Matching powers in a factorization for a particle on the 3-sphere

(a) A particle on the unit 3-sphere has H = −∇² + V with V = −(9/2) cos θ − (11/2) cos²θ + 9 cos³θ − 9 cos⁴θ (ħ²/2m = 1), where θ is the angle from a pole. E₀ is its lowest energy. Choose the factorization so as to cancel as much of V as possible. Does it give E₀ exactly?
(b) As in (a), with V = −9 cos θ − (49/4) cos²θ + 18 cos³θ − 9 cos⁴θ.

Bounds are rounded outwards (lower ones down, upper ones up). Gaps and percentages come from the rounded numbers as printed.

(a) The ground state has no node, so work among functions of θ alone. Here ∇²ψ = ψ″ + 2ψ′ cot θ, with weight sin²θ. With c = cos θ ∈ [−1, 1], V = −9c⁴ + 9c³ − 11c²/2 − 9c/2.

For real W(θ), integrating ‖ψ′ + Wψ‖² by parts gives H = A†A + U, with A = d/dθ + W and U = V + div W − W², where div W = W′ + 2W cot θ. As A†A ≥ 0, E₀ ≥ inf U, and a number lies under U if the difference can be written with no negative term. Take W = (ac + b) sin θ, and cancel the coefficients in U of
  c⁴: a² − 9 = 0, take a = 3
  c³: 2ab + 9 = 6b + 9 = 0, so b = −3/2

With W = (3c − 3/2) sin θ,
  div W = 12c² − 9c/2 − 3 and W² = −9c⁴ + 9c³ + 27c²/4 − 9c + 9/4
  U = −c²/4 − 21/4
  U + 11/2 = 1/4 − c²/4 = (1/4)(1 − c²) ≥ 0
so E₀ ≥ −11/2 = −5.5, though not with equality, as U isn't constant.

It pays to cancel less. For W = (121c/40 − 3/2) sin θ,
  div W = 121c²/10 − 9c/2 − 121/40 and W² = −14641c⁴/1600 + 363c³/40 + 11041c²/1600 − 363c/40 + 9/4
  U = 241c⁴/1600 − 3c³/40 − 481c²/1600 + 3c/40 − 211/40
  U + 1087/200 = (241/1600)(c² − 60c/241 − 1)² + (3359/385600)(c + 1)(1 − c) + 4/6025 ≥ 0
so E₀ ≥ −1087/200 = −5.435.

Upper bound. The mean energy of any trial state is at least E₀. Take ψ = 1 + 58c, so that ψ′ = −58 sin θ. Averaging over the normalized measure, ⟨cⁿ⁺²⟩/⟨cⁿ⟩ = (n + 1)/(n + 4) and odd moments vanish, so ⟨c²⟩ = 1/4, ⟨c⁴⟩ = 1/8 and ⟨c⁶⟩ = 5/64. Then
  norm = ⟨3364c² + 116c + 1⟩ = 841 + 1 = 842
  kinetic = ⟨−3364c² + 3364⟩ = −841 + 3364 = 2523
  potential = ⟨−30276c⁶ + 29232c⁵ − 17467c⁴ − 15767c³ − 1055c²/2 − 9c/2⟩ = −37845/16 − 17467/8 − 1055/8 = −74889/16
and E₀ ≤ (2523 − 74889/16)/842 < −2.562.

A more flexible state does better. Take ψ = 1 − 2c + 6c², so that ψ′ = (2 − 12c) sin θ. With ⟨c⁸⟩ = 7/128 as well,
  norm = ⟨36c⁴ − 24c³ + 16c² − 4c + 1⟩ = 9/2 + 4 + 1 = 19/2
  kinetic = ⟨−144c⁴ + 48c³ + 140c² − 48c + 4⟩ = −18 + 35 + 4 = 21
  potential = ⟨−324c⁸ + 540c⁷ − 558c⁶ + 150c⁵ − 25c⁴ − 41c³ + 25c²/2 − 9c/2⟩ = −567/32 − 1395/32 − 25/8 + 25/8 = −981/16
and E₀ ≤ (21 − 981/16)/(19/2) = −645/152 < −4.243.

So −5.435 ≤ E₀ ≤ −4.243, a gap of 8.8% of the zero-point energy (13.6). Numerically (uncertified) E₀ ≈ −5.4149. On the same scale the lower bounds −5.500 and −5.435 miss it by 0.63% and 0.15%, and the upper bounds −2.562 and −4.243 by 21% and 8.6%.

(b) With c = cos θ ∈ [−1, 1], V = −9c⁴ + 18c³ − 49c²/4 − 9c.

Take W = (ac + b) sin θ, and cancel the coefficients in U of
  c⁴: a² − 9 = 0, take a = 3
  c³: 2ab + 18 = 6b + 18 = 0, so b = −3

With W = (3c − 3) sin θ,
  div W = 12c² − 9c − 3 and W² = −9c⁴ + 18c³ − 18c + 9
  U = −c²/4 − 12
  U + 49/4 = 1/4 − c²/4 = (1/4)(1 − c²) ≥ 0
so E₀ ≥ −49/4 = −12.25, though not with equality, as U isn't constant.

It pays to cancel less. For W = (303c/100 − 3) sin θ,
  div W = 303c²/25 − 9c − 303/100 and W² = −91809c⁴/10000 + 909c³/50 + 1809c²/10000 − 909c/50 + 9
  U = 1809c⁴/10000 − 9c³/50 − 3109c²/10000 + 9c/50 − 1203/100
  U + 611/50 = (1809/10000)(c² − 100c/201 − 1)² + 4103c²/670000 + 91/10000 ≥ 0
so E₀ ≥ −611/50 = −12.22.

Upper bound. Take ψ = 1 + 58c, so that ψ′ = −58 sin θ. Averaging over the normalized measure, ⟨cⁿ⁺²⟩/⟨cⁿ⟩ = (n + 1)/(n + 4) and odd moments vanish, so ⟨c²⟩ = 1/4, ⟨c⁴⟩ = 1/8 and ⟨c⁶⟩ = 5/64. Then
  norm = ⟨3364c² + 116c + 1⟩ = 841 + 1 = 842
  kinetic = ⟨−3364c² + 3364⟩ = −841 + 3364 = 2523
  potential = ⟨−30276c⁶ + 59508c⁵ − 39130c⁴ − 31679c³ − 4225c²/4 − 9c⟩ = −37845/16 − 19565/4 − 4225/16 = −60165/8
and E₀ ≤ (2523 − 60165/8)/842 = −39981/6736 < −5.93.

So −12.22 ≤ E₀ ≤ −5.93, a gap of 35% of the zero-point energy (18.1). Numerically (uncertified) E₀ ≈ −12.189. On the same scale the lower bounds −12.25 and −12.22 miss it by 0.34% and 0.17%, and the upper by 35%.